A ferromagnet with one antiferromagnetic bond on the complete bipartite graph of 3 + 3 sites

For spins ½, Dᵢⱼ = 1/4 − Sᵢ·Sⱼ projects a pair on its singlet. Up to which K is the polarized state, of energy 0, a ground state?
  (a) H = 4D₁₄ + 4D₁₅ + D₁₆ + 4D₂₅ + 4D₂₆ + 4D₃₄ + D₃₅ + 4D₃₆ − K·D₂₄
  (b) H = D₁₄ + D₁₅ + D₁₆ + D₂₅ + D₂₆ + D₃₄ + D₃₅ + D₃₆ − K·D₂₄
  (c) H = 2D₁₄ + 2D₁₆ + 2D₂₄ + 2D₂₅ + D₂₆ + 2D₃₄ + 2D₃₅ + 2D₃₆ − K·D₁₅
  (d) H = D₁₅ + D₁₆ + D₂₄ + 2D₂₅ + D₂₆ + D₃₄ + D₃₅ + D₃₆ − K·D₁₄

Bounds are rounded outwards (lower ones down, upper ones up).

(a) By the octopus inequality of Caputo, Liggett and Richthammer, a star of positive couplings obeys Σᵢ JᵢDₖᵢ ≥ Σ JᵢJⱼDᵢⱼ/ΣJ, summed over the pairs of its ends, just as a star of conductances equals a mesh. Remove sites 1, 3, 5 and 6 in turn:
  4D₁₄ + 4D₁₅ + D₁₆ ≥ (16/9)D₄₅ + (4/9)D₄₆ + (4/9)D₅₆
  4D₃₄ + D₃₅ + 4D₃₆ ≥ (4/9)D₄₅ + (16/9)D₄₆ + (4/9)D₅₆, making (20/9)D₄₅, (20/9)D₄₆ and (8/9)D₅₆
  4D₂₅ + (20/9)D₄₅ + (8/9)D₅₆ ≥ (5/4)D₂₄ + (1/2)D₂₆ + (5/18)D₄₆, making (9/2)D₂₆ and (5/2)D₄₆
  (9/2)D₂₆ + (5/2)D₄₆ ≥ (45/28)D₂₄, making (20/7)D₂₄
So H ≥ (20/7 − K)D₂₄, whatever the number of flipped spins.

One flipped spin with amplitudes cᵢ has 2⟨ψ|Dᵢⱼ|ψ⟩ = (cᵢ − cⱼ)². Take the network's voltages, in reverse order: c₂ = 14, c₄ = 0,
  c₆ = (9c₂ + 5c₄)/14 = 9
  c₅ = (9c₂ + 5c₄ + 2c₆)/16 = 9
  c₃ = (4c₄ + c₅ + 4c₆)/9 = 5
  c₁ = (4c₄ + 4c₅ + c₆)/9 = 5
Then 2⟨ψ|H|ψ⟩ = 4·5² + 4·4² + 4² + 4·5² + 4·5² + 4·5² + 4² + 4·4² − 14²K = 560 − 196K. The threshold is exactly K = 20/7 ≈ 2.8571.

Subtracting the mean of c leaves this unchanged, and makes the squared norm 408 − 42²/6 = 114. At K = 3, then, the ground-state energy is at least 20/7 − 3 = −1/7 ≥ −0.1429 and at most (560 − 588)/(2·114) = −7/57 ≤ −0.1228. Numerically (uncertified) it is −0.123.

(b) Remove sites 1, 3, 5 and 6 in turn:
  D₁₄ + D₁₅ + D₁₆ ≥ (1/3)D₄₅ + (1/3)D₄₆ + (1/3)D₅₆
  D₃₄ + D₃₅ + D₃₆ ≥ (1/3)D₄₅ + (1/3)D₄₆ + (1/3)D₅₆, making (2/3)D₄₅, (2/3)D₄₆ and (2/3)D₅₆
  D₂₅ + (2/3)D₄₅ + (2/3)D₅₆ ≥ (2/7)D₂₄ + (2/7)D₂₆ + (4/21)D₄₆, making (9/7)D₂₆ and (6/7)D₄₆
  (9/7)D₂₆ + (6/7)D₄₆ ≥ (18/35)D₂₄, making (4/5)D₂₄
So H ≥ (4/5 − K)D₂₄.

The voltages are c₂ = 5, c₄ = 0,
  c₆ = (3c₂ + 2c₄)/5 = 3
  c₅ = (3c₂ + 2c₄ + 2c₆)/7 = 3
  c₃ = (c₄ + c₅ + c₆)/3 = 2
  c₁ = (c₄ + c₅ + c₆)/3 = 2
Then 2⟨ψ|H|ψ⟩ = 2² + 1² + 1² + 2² + 2² + 2² + 1² + 1² − 5²K = 20 − 25K. The threshold is exactly K = 4/5 = 0.8.

The squared norm becomes 51 − 15²/6 = 27/2. At K = 1, then, the ground-state energy is at least 4/5 − 1 = −1/5 = −0.2 and at most (20 − 25)/(2·(27/2)) = −5/27 ≤ −0.1851. Numerically it is −0.186.

(c) Remove sites 2, 3, 4 and 6 in turn:
  2D₂₄ + 2D₂₅ + D₂₆ ≥ (4/5)D₄₅ + (2/5)D₄₆ + (2/5)D₅₆
  2D₃₄ + 2D₃₅ + 2D₃₆ ≥ (2/3)D₄₅ + (2/3)D₄₆ + (2/3)D₅₆, making (22/15)D₄₅, (16/15)D₄₆ and (16/15)D₅₆
  2D₁₄ + (22/15)D₄₅ + (16/15)D₄₆ ≥ (11/17)D₁₅ + (8/17)D₁₆ + (88/255)D₅₆, making (42/17)D₁₆ and (24/17)D₅₆
  (42/17)D₁₆ + (24/17)D₅₆ ≥ (168/187)D₁₅, making (17/11)D₁₅
So H ≥ (17/11 − K)D₁₅.

The voltages are c₁ = 22, c₅ = 0,
  c₆ = (7c₁ + 4c₅)/11 = 14
  c₄ = (15c₁ + 11c₅ + 8c₆)/34 = 13
  c₃ = (c₄ + c₅ + c₆)/3 = 9
  c₂ = (2c₄ + 2c₅ + c₆)/5 = 8
Then 2⟨ψ|H|ψ⟩ = 2·9² + 2·8² + 2·5² + 2·8² + 6² + 2·4² + 2·9² + 2·5² − 22²K = 748 − 484K. The threshold is exactly K = 17/11 ≈ 1.5455.

The squared norm becomes 994 − 66²/6 = 268. At K = 2, then, the ground-state energy is at least 17/11 − 2 = −5/11 ≥ −0.4546 and at most (748 − 968)/(2·268) = −55/134 ≤ −0.4104. Numerically it is −0.414.

(d) Remove sites 2, 3, 5 and 6 in turn:
  D₂₄ + 2D₂₅ + D₂₆ ≥ (1/2)D₄₅ + (1/4)D₄₆ + (1/2)D₅₆
  D₃₄ + D₃₅ + D₃₆ ≥ (1/3)D₄₅ + (1/3)D₄₆ + (1/3)D₅₆, making (5/6)D₄₅, (7/12)D₄₆ and (5/6)D₅₆
  D₁₅ + (5/6)D₄₅ + (5/6)D₅₆ ≥ (5/16)D₁₄ + (5/16)D₁₆ + (25/96)D₄₆, making (21/16)D₁₆ and (27/32)D₄₆
  (21/16)D₁₆ + (27/32)D₄₆ ≥ (189/368)D₁₄, making (19/23)D₁₄
So H ≥ (19/23 − K)D₁₄.

The voltages are c₁ = 23, c₄ = 0,
  c₆ = (14c₁ + 9c₄)/23 = 14
  c₅ = (6c₁ + 5c₄ + 5c₆)/16 = 13
  c₃ = (c₄ + c₅ + c₆)/3 = 9
  c₂ = (c₄ + 2c₅ + c₆)/4 = 10
Then 2⟨ψ|H|ψ⟩ = 10² + 9² + 10² + 2·3² + 4² + 9² + 4² + 5² − 23²K = 437 − 529K. The threshold is exactly K = 19/23 ≈ 0.8261.

The squared norm becomes 1075 − 69²/6 = 563/2. At K = 1, then, the ground-state energy is at least 19/23 − 1 = −4/23 ≥ −0.1740 and at most (437 − 529)/(2·(563/2)) = −92/563 ≤ −0.1634. Numerically it is −0.164.